Six strictly correlated electrons in a row of three model atoms

On a continuous line, the density ρ is a sum of normalized peaks, with weights 2.25 for exp(−|x|), 1 for exp(−|x − 6|) and 2.75 for exp(−|x − 8|). Pairs at distance d repel with w = 1/d. V is the least mean repulsion of any plan, a joint distribution of the six positions with density ρ.

Bounds on the repulsion are rounded outwards (lower ones down, upper ones up). Gaps come from the printed numbers.

Let N(x) be the mean number to the left of x. For falling, convex w, Seidl's plan is optimal (Colombo, De Pascale and Di Marino): draw t uniformly from (0, 1), and put the electrons where N(x) = t, t + 1, t + 2, t + 3, t + 4 and t + 5. It keeps the count in every interval as steady as whole numbers allow. Here the electrons' territories meet at x = −0.12, 1.47, 6.10, 7.53 and 8.37.

To bound its energy, cut t into K equal slices. Since w is convex, a pair's mean repulsion in a slice is at least w at its mean distance (Jensen), and at most the chord of w there, drawn across all distances that the positions' ranges allow (w at the least, if they are unbounded). For K = 5, with the chords from unrounded positions:
t | ranges of the positions | mean positions | repulsion ≥ | ≤
0 to 0.2 | −∞ to −1.73, −0.12 to 0.07, 1.47 to 2.70, 6.10 to 6.42, 7.53 to 7.72, 8.37 to 8.59 | −2.7287, −0.0248, 1.9882, 6.2552, 7.6276, 8.4742 | 4.70 | 5.29
0.2 to 0.4 | −1.73 to −1.04, 0.07 to 0.28, 2.70 to 4.56, 6.42 to 6.74, 7.72 to 7.89, 8.59 to 8.88 | −1.34, 0.17, 3.73, 6.58, 7.81, 8.73 | 5.04 | 5.34
0.4 to 0.6 | −1.04 to −0.63, 0.28 to 0.54, 4.56 to 5.34, 6.74 to 7.04, 7.89 to 8.03, 8.88 to 9.28 | −0.82, 0.40, 5.00, 6.89, 7.96, 9.07 | 5.36 | 5.61
0.6 to 0.8 | −0.63 to −0.34, 0.54 to 0.91, 5.34 to 5.79, 7.04 to 7.31, 8.03 to 8.18, 9.28 to 9.98 | −0.48, 0.71, 5.58, 7.18, 8.11, 9.59 | 5.39 | 5.64
0.8 to 1 | −0.34 to −0.12, 0.91 to 1.47, 5.79 to 6.10, 7.31 to 7.53, 8.18 to 8.37, 9.98 to ∞ | −0.23, 1.17, 5.95, 7.42, 8.27, 10.98 | 4.96 | 5.59

Averaging over the slices, with the last upper bound standing for V in gap/V:
K | V ≥ | V ≤ | gap/V | time
1 | 4.71 | no bound | – | 0.02 s
2 | 4.97 | 7.62 | 52% | 0.02 s
5 | 5.090 | 5.494 | 7.9% | 0.04 s
20 | 5.123 | 5.157 | 0.66% | 0.1 s
100 | 5.12656 | 5.12912 | 0.050% | 0.7 s
500 | 5.126808 | 5.127077 | 0.0052% | 3 s

The dual certificate is the Kantorovich potential u, whose slope at x is the leftward force from the other electrons when one is at x. With u(−∞) = 0, uncertified and from unrounded positions:
x | ρ | N(x) | the others | u′ | u
−4 | 0.021 | 0.021 | −0.1, 1.6, 6.1, 7.6, 8.4 | 0.12 | 0.71
−3 | 0.056 | 0.056 | −0.1, 1.7, 6.2, 7.6, 8.4 | 0.19 | 0.86
−2 | 0.15 | 0.152 | 0.0, 2.3, 6.3, 7.7, 8.5 | 0.33 | 1.11
−1 | 0.41 | 0.414 | 0.3, 4.6, 6.8, 7.9, 8.9 | 0.67 | 1.59
0 | 1.1 | 1.127 | −2.2, 2.1, 6.3, 7.7, 8.5 | 0.07 | 2.24
1 | 0.42 | 1.841 | −0.3, 5.9, 7.4, 8.2, 10.2 | −0.50 | 1.76
2 | 0.16 | 2.110 | −2.3, 0.0, 6.3, 7.6, 8.5 | −0.19 | 1.44
3 | 0.090 | 2.228 | −1.6, 0.1, 6.5, 7.7, 8.6 | −0.01 | 1.35
4 | 0.11 | 2.322 | −1.3, 0.2, 6.6, 7.8, 8.8 | 0.15 | 1.42
5 | 0.26 | 2.495 | −0.8, 0.4, 6.9, 8.0, 9.0 | 0.38 | 1.68
6 | 0.69 | 2.933 | −0.2, 1.2, 7.5, 8.3, 11.1 | 0.63 | 2.19
7 | 0.69 | 3.571 | −0.7, 0.5, 5.3, 8.0, 9.2 | 0.81 | 2.89
8 | 1.4 | 4.557 | −0.7, 0.5, 5.2, 7.0, 9.2 | −0.40 | 3.59
9 | 0.53 | 5.469 | −0.9, 0.4, 4.9, 6.8, 7.9 | −1.18 | 2.24
10 | 0.20 | 5.805 | −0.3, 0.9, 5.8, 7.3, 8.2 | −0.52 | 1.44
11 | 0.072 | 5.928 | −0.2, 1.2, 6.0, 7.5, 8.3 | −0.27 | 1.06
12 | 0.026 | 5.974 | −0.1, 1.4, 6.1, 7.5, 8.3 | −0.17 | 0.84

Moving the peaks, with their shapes fixed (K = 200):
centres | V ≥ | V ≤
0, 3, 4 | 7.3378 | 7.3390
0, 4.5, 6 | 5.9079 | 5.9090
0, 9, 12 | 4.26903 | 4.26991
0, 12, 16 | 3.80386 | 3.80473